Bose–Bose mixture on the diamond lattice at filling 1/2 + 1/4

Each site of the infinite diamond lattice holds any number of bosons a and b, with n = n_a + n_b. A site has 4 neighbours.
H = −Σ_⟨ij⟩ K_ij + Σ u_i, with K_ij = a_i†a_j + b_i†b_j + h.c. and u = 15n_a(n_a − 1) + 30n_b(n_b − 1) + 15n_a n_b.
Bound e, the lowest energy per site at mean density ⟨n_a⟩ = 1/2 and ⟨n_b⟩ = 1/4.

Bounds and percentage ranges are rounded outwards (lower ends down, upper ends up), and the tail's coefficients down. Gaps and other percentages come from the printed numbers.

Anderson's bound writes H as a sum of overlapping cluster Hamiltonians h, each at least its lowest level. A chemical potential handles the density: replacing u by v = u − 0.53n shifts e by −0.3975. Each h conserves N = Σ n, so small N can be diagonalized (levels at or near the minimum are rounded down, to certified floors). For the tail of large N, h is bounded by a sum of one-site floors, since ±K_ij ≤ n_i + n_j, and minimizing over the composition gives u ≥ (105/8)n² − 15n_a − 30n_b. Of the coefficients of n_a and n_b, the lower is used for n.
A bond has h = −K₁₂ + ¼(v₁ + v₂). On |a, b⟩, |ab, 0⟩ (symmetrized) it is [−0.265, −2; −2, 3.485]. For N = 0…4 the lowest levels, with their (N_a, N_b), are 0, −1.1326 (1, 0), −1.131 (1, 1), 1.756 (2, 1), 6.205 (2, 2). For whole n the floor is 3.28125n² − 8.6325n ≥ 8n − 20.367 on each end, so h ≥ 8N − 40.734, which is at least −0.734 from N = 5 on. So e ≥ 0.3975 + 2 × (−1.1326) ≥ −1.868.

For the star of bonds around a site, let h be 0.54u − 0.8n_a − 0.66n_b at the centre, plus the mean of 0.46u − 0.34n_a − 0.35n_b − 2K over its 4 neighbours. For N = 0…7 the lowest levels, with their (N_a, N_b), are 0, −1.504 (1, 0), −2.009 (1, 1), −2.253 (2, 1), −2.254 (2, 2), −1.956 (3, 2), −0.667 (3, 3), 0.869 (4, 3), and none is below 2.572 from there to N = 14. For whole n the floor is 7.0875n² − 18.86n ≥ 5n − 19.37 on the centre and 1.5093n² − 4.0375n ≥ 5n − 13.5288 on each of 4 tips, so h ≥ 5N − 73.4852, which is at least 1.5148 from N = 15 on. The stars add up to H with u replaced by u − 1.14n_a − 1.01n_b, so e ≥ 0.8225 − 2.254 ≥ −1.432.

Trial states bound e from above. The best Gutzwiller product of one-site states that was found has probabilities P(0), P(1), … ≈ 0.271, 0.709, 0.020, <0.001, … with |⟨a⟩| = 0.48 and |⟨b⟩| = 0.35. From its unrounded amplitudes, on-site energy 0.38269 and hopping −1.42767 give e ≤ −1.044. Products of clusters of 2 sites, holding 1/4 of the bonds, give −1.076. Those of 3 sites, holding 1/3 of the bonds, give −1.087.

In the table, a cluster's bonds first have equal weights within a class, each with its share of its ends. Then each u, n_a, n_b and bond gets its own weight. The chemical potential is optimized for every entry. Sectors up to the listed N are certified one by one, on symmetric states, which hold the lowest level by Perron–Frobenius. Gaps from the reweighted bounds to −1.087 are relative to T = 1.47, the size of the hopping energy in the cluster product.
clusters | sites | N ≤ | states in the largest sector | e ≥ (equal) | e ≥ (reweighted) | gap | seconds
bonds | 2 | 18 | 50 | −1.867 | −1.867 | 53% | 0.5
pairs of adjacent bonds | 3 | 8 | 117 | −1.638 | −1.637 | 37% | 0.5
stars | 5 | 16 | 12604 | −1.442 | −1.431 | 23% | 21

Once averaged over the lattice's symmetries, a state has the same ⟨n⟩, ⟨u⟩ and ⟨K⟩ throughout each class, and reweighting exploits that. The optimum of the equally weighted stars has these uncertified averages:
part | averages | its best share of the class's u or K
α: 1 site of degree 4 | ⟨n⟩ = 0.71, ⟨u⟩ = 0.430 | 0.54
β: 4 sites of degree 1 | ⟨n⟩ = 0.79, ⟨u⟩ = 0.431 | 0.46
4 bonds α–β | ⟨K⟩ = 0.94 | 1.00
After reweighting, ⟨u⟩ = 0.435 on sites and ⟨K⟩ = 0.93 on bonds. Leaving the weights of n or of u unoptimized gives −1.442 or −1.433. With all weights free, also making equivalent sites agree on every P(n) up to n = 4 adds nothing visible. At the reweighted optimum (−1.431) the 5-site cluster has N = 3 and 4 with weights 0.25 and 0.75, and P(n) ≈ 0.275, 0.700, 0.025, <0.001, … on a site of degree 4, against 0.271, 0.709, 0.020, <0.001, … in the cluster product. Thus −1.431 ≤ e ≤ −1.087, and the Gutzwiller bound is too high by 2.9% to 27% of T.

With the hopping scaled by s, using reweighted pairs of adjacent bonds:
s | e ≥ | Gutzwiller e ≤
1/4 | −0.297 | −0.201
1/2 | −0.678 | −0.437
3/4 | −1.129 | −0.715
5/4 | −2.191 | −1.429
3/2 | −2.779 | −1.864
2 | −4.031 | −2.856
As e is concave in s, the true hopping energy at s = 1 is at least (−4.031 + 1.087)/1 = −2.944 and at most (−1.087 + 0.297)/0.75 < −1.053.